Local energies for the Bose–Hubbard model on a square

The bonds ⟨ij⟩ are 1–2, 1–4, 2–3, 3–4. N bosons have H = −Σ t(bᵢ†bⱼ + bⱼ†bᵢ) + Σ U nᵢ(nᵢ − 1)/2. Enclose the lowest eigenvalue E₀ for
  (a) N = 5; t = 1; U = 1
  (b) N = 5; t = 1; U = 2

Bounds are rounded outwards (lower ones down, upper ones up). Percentages come from the rounded numbers as printed.

(a) Use the symmetric wavefunction ψ of the N positions, labelled by the sites' occupations. A hop from a site with n bosons then carries a factor n. No off-diagonal element is positive, so by Perron–Frobenius some ground state is nonnegative and has every symmetry. Up to the site permutations (1 2 3 4) and (1 3), the amplitudes (with their weights) are ψ₁ on 5000 (4), ψ₂ on 4100 (40), ψ₃ on 4010 (20), ψ₄ on 3200 (80), ψ₅ on 3110 (160), ψ₆ on 3101 (80), ψ₇ on 3020 (40), ψ₈ on 2210 (240), ψ₉ on 2120 (120), ψ₁₀ on 2111 (240). The weight w counts the configurations that share an amplitude, times N!/Π nᵢ!. H is symmetric for the squared norm Σ wψ², and ⟨H⟩ = Σ wψ(Hψ)/Σ wψ². On the amplitudes, H acts as
  (Hψ)₁ = 10ψ₁ − 10ψ₂
  (Hψ)₂ = −ψ₁ + 6ψ₂ − ψ₃ − 4ψ₄ − 4ψ₆
  (Hψ)₃ = −2ψ₂ + 6ψ₃ − 8ψ₅
  (Hψ)₄ = −2ψ₂ + ψ₄ − 2ψ₅ − 3ψ₈
  (Hψ)₅ = −ψ₃ − ψ₄ + 3ψ₅ − ψ₆ − ψ₇ − 3ψ₈ − 3ψ₁₀
  (Hψ)₆ = −2ψ₂ − 2ψ₅ + 3ψ₆ − 6ψ₈
  (Hψ)₇ = −4ψ₅ + 4ψ₇ − 6ψ₉
  (Hψ)₈ = −ψ₄ − 2ψ₅ − 2ψ₆ + ψ₈ − 2ψ₉ − 2ψ₁₀
  (Hψ)₉ = −2ψ₇ − 4ψ₈ + 2ψ₉ − 4ψ₁₀
  (Hψ)₁₀ = −2ψ₅ − 2ψ₈ − 2ψ₉ − 3ψ₁₀
The row sums are 0, −4, −4, −6, −7, −7, −6, −8, −8, −9, so E₀ ≥ −9 (Gershgorin).

For any positive ψ, the lowest level is a weighted average of the entry-by-entry ratios Hψ/ψ, as the overlap of ψ with that nonnegative ground state shows. So the least ratio is a lower bound (Barta), while ⟨H⟩ is an upper bound. ψ = (5, 8, 10, 11, 15, 13, 15, 16, 18, 20) gives Hψ = (−30, −63, −76, −83, −112, −103, −108, −127, −138, −158), with ratios of about −6, −7.875, −7.6, −7.55, −7.47, −7.92, −7.2, −7.94, −7.67, −7.9. The least gives E₀ ≥ −127/16 = −7.9375, and ⟨H⟩ = (−600 − 20160 − 15200 − 73040 − 268800 − 107120 − 64800 − 487680 − 298080 − 758400)/(100 + 2560 + 2000 + 9680 + 36000 + 13520 + 9000 + 61440 + 38880 + 96000) ≤ −7.7787.

ψ = (17, 30, 36, 40, 54, 49, 52, 60, 66, 75) gives Hψ = (−130, −229, −276, −308, −420, −381, −404, −468, −512, −585), with ratios of about −7.65, −7.63, −7.67, −7.7, −7.78, −7.78, −7.77, −7.8, −7.76, −7.8. The least gives E₀ ≥ −39/5 = −7.8, and ⟨H⟩ = (−8840 − 274800 − 198720 − 985600 − 3628800 − 1493520 − 840320 − 6739200 − 4055040 − 10530000)/(1156 + 36000 + 25920 + 128000 + 466560 + 192080 + 108160 + 864000 + 522720 + 1350000) ≤ −7.7829.

Hence −7.8 ≤ E₀ ≤ −7.7829, a gap of 0.19% of the trial energy's depth below the best unsymmetrized configuration (at 1). Numerically (uncertified) E₀ ≈ −7.7830, so the lower bound has over 99% of the slack.

(b) Now
  (Hψ)₁ = 20ψ₁ − 10ψ₂
  (Hψ)₂ = −ψ₁ + 12ψ₂ − ψ₃ − 4ψ₄ − 4ψ₆
  (Hψ)₃ = −2ψ₂ + 12ψ₃ − 8ψ₅
  (Hψ)₄ = −2ψ₂ + 5ψ₄ − 2ψ₅ − 3ψ₈
  (Hψ)₅ = −ψ₃ − ψ₄ + 6ψ₅ − ψ₆ − ψ₇ − 3ψ₈ − 3ψ₁₀
  (Hψ)₆ = −2ψ₂ − 2ψ₅ + 6ψ₆ − 6ψ₈
  (Hψ)₇ = −4ψ₅ + 8ψ₇ − 6ψ₉
  (Hψ)₈ = −ψ₄ − 2ψ₅ − 2ψ₆ + 3ψ₈ − 2ψ₉ − 2ψ₁₀
  (Hψ)₉ = −2ψ₇ − 4ψ₈ + 4ψ₉ − 4ψ₁₀
  (Hψ)₁₀ = −2ψ₅ − 2ψ₈ − 2ψ₉ − 2ψ₁₀
The row sums are 10, 2, 2, −2, −4, −4, −2, −6, −6, −8, so E₀ ≥ −8.

ψ = (1, 2, 2, 2, 3, 3, 3, 4, 4, 5) gives Hψ = (0, 1, −4, −12, −19, −16, −12, −20, −26, −32), with ratios of about 0, 0.5, −2, −6, −6.33, −5.33, −4, −5, −6.5, −6.4. The least gives E₀ ≥ −13/2 = −6.5, and ⟨H⟩ = (80 − 160 − 1920 − 9120 − 3840 − 1440 − 19200 − 12480 − 38400)/(4 + 160 + 80 + 320 + 1440 + 720 + 360 + 3840 + 1920 + 6000) ≤ −5.8259.

ψ = (2, 4, 5, 6, 10, 9, 9, 12, 14, 18) gives Hψ = (0, −19, −28, −34, −59, −46, −52, −72, −82, −108), with ratios of about 0, −4.75, −5.6, −5.67, −5.9, −5.11, −5.78, −6, −5.86, −6. The least gives E₀ ≥ −6, and ⟨H⟩ = (−3040 − 2800 − 16320 − 94400 − 33120 − 18720 − 207360 − 137760 − 466560)/(16 + 640 + 500 + 2880 + 16000 + 6480 + 3240 + 34560 + 23520 + 77760) ≤ −5.9185.

Hence −6 ≤ E₀ ≤ −5.9185, a gap of 1.0% of the trial energy's depth below the best unsymmetrized configuration (at 2). Numerically E₀ ≈ −5.9227, so the lower bound has 95% of the slack.